The ground-state spin of spins 3/2 on a gyroelongated square bipyramid

All 10 sites have spin s = 3/2. H = Σ J Sᵢ·Sⱼ over 24 bonds:
J = 1 on the path 1–2–…–8, 1–4, 1–5, 1–6, 1–9, 2–6, 2–7, 2–9, 3–7, 3–8, 3–9, 4–8, 4–9, 5–8, 5–10, 6–10, 7–10, 8–10
Without diagonalizing, which total spin from 0 to 15 has the least energy E(S)? M is the total Sᶻ.

Bounds are rounded outwards (lower ones down, upper ones up). Differences and the percentage come from the printed bounds.

Lieb–Mattis fails on the loop 1–2–6–1, with its 3 antiferromagnetic bonds. A best collinear state turns 2, 4, 5, 7 down and frustrates 1–6, 1–9, 2–7, 3–8, 3–9, 4–5, 6–10, 8–10, for an energy −54 + 2×18 = −18 and |M| = 3. Others tie with it at |M| = 0.

S(A) sums the spins on the sites A, and a ⊗ b → c gives the sizes of two spins and of their sum. In a coupled state Sᵢ acts as gᵢS(A) (projection theorem), with g = 1 at first. Joining A to B adds the energy K times the product S(A)·S(B), where K = Σ J gᵢgⱼ over the bonds between them:
  Align S(1,3) to 3: g = 1/2.
  Align S(2,4) to 3: g = 1/2.
  Align S(5,7) to 3: g = 1/2.
  Align S(6,8) to 3: g = 1/2.
  S(5,7) with S(6,8), 3 ⊗ 3 → 3: product (12 − 12 − 12)/2 = −6, K = 4×1×(1/2)×(1/2) = 1, energy −6; g scales by 1/2 and 1/2.
  S(5,6,7,8) with S₁₀, 3 ⊗ 3/2 → 3/2: product (3.75 − 12 − 3.75)/2 = −6, K = 4×1×(1/4) = 1, energy −6; g scales by (12 − 6)/3.75 = 8/5 and −3/5.
  S(5,6,7,8,10) with S₉, 3/2 ⊗ 3/2 → 3: product (12 − 3.75 − 3.75)/2 = 2.25, K = 0, energy 0; g scales by 1/2 and 1/2.
  S(1,3) with S(2,4), 3 ⊗ 3 → 3: product (12 − 12 − 12)/2 = −6, K = 4×1×(1/2)×(1/2) = 1, energy −6; g scales by 1/2 and 1/2.
  S(1,2,3,4) with S(5…10), 3 ⊗ 3 → 0: product (0 − 12 − 12)/2 = −12, K = 8×1×(1/5)×(1/4) + 4×1×(1/4)×(1/2) = 0.9, energy −10.8.
So min E ≤ −3×6 − 10.8 = −28.8, with S = 0. A matrix-product state certifies E(0) ≤ −29.714. Any sector with a lower bound above that is out.

Split H − 5M into solvable pieces and their symmetry images, whose minima add up to a lower bound. M′ is a piece's own M:
  (1/4) S(1,2,6)² − (5/6)M′ is least at spin 3/2: (1/4)×(15/4) − (5/6)×(3/2) = −5/16 [8 images]
  (1/4) S(1,2,9)² − (5/4)M′ is least at spin 3/2: (1/4)×(15/4) − (5/4)×(3/2) = −15/16 [8 images]
Bonds in several pieces get their full J: 2×1/2 = 1 on 1–2, 1–5, 1–9 (and bonds equivalent by symmetry). The pieces' fields total 2×5/4 + 3×5/6 = 5 on 1…8; 4×5/4 = 5 on 9, 10. Subtract the squares' s(s+1) terms, 45. The sum is −8×5/16 − 8×15/16 − 45 = −55, so at M = S, E(S) ≥ −55 + 5S. That reaches −29.714 at S ≈ 5.06, and excludes S ≥ 6.

A moment bound minimizes ⟨H⟩ requiring only ⟨O†O⟩ ≥ 0 for spin polynomials O of a given degree (at degree 3, scalars and vectors on connected sites), and that S² acts as S(S+1) in the moments used. Optimality adds two facts about a sector's lowest state: ⟨[H, Sᵢ·Sⱼ×Sₖ]⟩ = 0, and ⟨[O, [H, O]]⟩ ≥ 0 for O = Σ c Sᵢ·Sⱼ. Certified bounds on E(S) (costs are for S = 0), with a dash where one wasn't run:
S | multiplets | degree 1 (7 moments, <0.1 s) ≥ | degree 2 (99, <0.1 s) ≥ | + optimality (99, 0.2 s) ≥ | + degree 3 (868, 3 s) ≥ | trial ≤
0 | 4269 | −37.501 | −30.414 | −30.273 | −29.906 | −29.714
1 | 11,925 | −36.834 | −29.740 | −29.604 | −29.268 | −29.016
2 | 17,225 | −35.501 | −28.375 | – | – | –
3 | 19,425 | −33.501 | −26.318 | – | – | –
4 | 18,657 | −30.834 | −23.562 | – | – | –
5 | 15,753 | −27.501 | – | – | – | –
The spins not listed are already excluded.

Degree 1 removes S = 5; degree 2 removes S = 2, 3 and 4; optimality removes S = 1. E(0) is enclosed to 0.192 (0.65% of 29.714). So the ground state has S = 0. The lowest level of another spin lies between −29.268 + 29.714 = 0.446 and −29.016 + 29.906 = 0.89 higher.

Uncertified, symmetrized ⟨Sᵢ·Sⱼ⟩ at S = 0 in the last relaxation (trial state in brackets), for one bond of each symmetry class: −1.55 (−1.45) on 1–2, −0.80 (−0.82) on 1–5, −1.40 (−1.45) on 1–9.